Consistent marginals for the spin-3/2 Heisenberg bond-alternating chain with three-site exchange

Each cell n ∈ ℤ has spins aₙ and bₙ of length 3/2 (ħ = 1), and

H = Σₙ [aₙ·bₙ + 1.5 bₙ·aₙ₊₁ + 0.1 ({aₙ·bₙ, bₙ·aₙ₊₁} + {bₙ·aₙ₊₁, aₙ₊₁·bₙ₊₁})],

where braces are an anticommutator. Bound the ground-state energy per cell, e, by requiring a cluster's density matrix to look translation invariant.

Gaps and percentages come from the printed, rounded numbers.

On the consecutive sites a₁, b₁, a₂, b₂, a₃ (written a₁…a₃), sharing each term equally among its copies gives

K = (1/2) (a₁·b₁ + a₂·b₂) + (3/4) (b₁·a₂ + b₂·a₃) + (1/20) ({a₁·b₁, b₁·a₂} + {a₂·b₂, b₂·a₃}) + (1/10) {b₁·a₂, a₂·b₂},

whose translates add up to H. The lowest sectors of K begin at −5.754 for total spin ½ (20 multiplets), −6.324 for 3/2 (34) and −5.642 for 5/2 (36). So e ≥ −6.324 (bounds are verified and rounded outwards). Averaged over translations, the true state has the same reduced density matrix (marginal) on a₁b₁a₂ and a₂b₂a₃, and minimizing ⟨K⟩ under that condition raises the bound to −5.780. To see what matters, each row below requires one more operator to have the same mean on all its copies in the cluster. Each was picked for its gain and simplicity, from up to 13 tried at that step.

operator | copies' means in the previous optimal density matrix | e ≥ | part of the full gain so far
aₙ·bₙ | −1.99, 1.65 | −5.800 | 96%
bₙ·aₙ₊₁ | −3.621, −3.673 | −5.784 | 99%

The multipliers of these conditions add terms that cancel between translates. Rounded, they give the certificate

K′ = 0.25 a₁·b₁ + 0.75 a₂·b₂ + 1.25 b₁·a₂ + 0.25 b₂·a₃ + 0.05 {a₁·b₁, b₁·a₂} + 0.05 {a₂·b₂, b₂·a₃} + 0.1 {b₁·a₂, a₂·b₂}.

The lowest sectors of K′ begin at −5.506 for total spin ½, −5.7963 for 3/2 and −5.473 for 5/2. So e ≥ −5.797. The last row's −5.784 uses the multipliers before rounding, and the full −5.780 uses all the conditions, in separate certificates.

Matrix-product states of bond dimension χ give e ≤ −4.944 (χ = 2), −5.748 (χ = 4), −5.752 (χ = 8) and −5.755 (χ = 16 to 32). The best product state found has −3.606, so the correlation energy is about 2.149. The table's three lower bounds impose no condition, equal means for the terms of H, and equal marginals. The gap from the third to −5.755 is given relative to the correlation energy.

best cluster tried of each length | states | no condition | terms of H | marginals | gap | time
a₁…b₂ | 256 | −5.870 | −5.870 | −5.870 | 5.4% | 0.3 s
a₁…a₃ | 1024 | −6.324 | −5.784 | −5.780 | 1.2% | 0.6 s
a₁…b₃ | 4096 | −5.886 | −5.773 | −5.771 | 0.74% | 2 s

Hence −5.771 ≤ e ≤ −5.755. The lower bound comes from the marginals on a₁…b₃, by a separate certificate that is not printed. On a₁…b₃, operators outside H close 11% of the gap left at −5.773.

uncertified mean | optimum on 5 spins | on 6 | trial state
aₙ·bₙ | 0.967 | 0.904 | 0.793
bₙ·aₙ₊₁ | −3.653 | −3.659 | −3.674
{aₙ·bₙ, bₙ·aₙ₊₁} | −6.335 | −5.928 | −5.189
{bₙ·aₙ₊₁, aₙ₊₁·bₙ₊₁} | −6.335 | −5.928 | −5.189

The optimum has entropy 2.00 bits on a₁…a₃ but 2.28 on a₁b₁a₂, a drop that no translation-invariant state can have. On a₁…b₃ the drop is 1.1 bits.

With coefficient g on O = {aₙ·bₙ, bₙ·aₙ₊₁} + {bₙ·aₙ₊₁, aₙ₊₁·bₙ₊₁}, equal marginals within a₁…b₃ and freshly optimized trial states with χ ≤ 16 give:

g | e ≥ | e ≤ | product state | gap | ⟨O⟩ at the optimum | in the trial state
0.05 | −5.919 | −5.854 | −4.613 | 5.2% | 21.891 | 17.353
0.1 | −5.771 | −5.755 | −3.606 | 0.74% | −11.856 | −10.374
0.15 | −6.647 | −6.545 | −4.163 | 4.3% | −20.684 | −19.194
0.2 | −7.742 | −7.578 | −5.175 | 6.8% | −22.738 | −21.685
0.3 | −10.092 | −9.836 | −7.200 | 9.7% | −23.997 | −23.160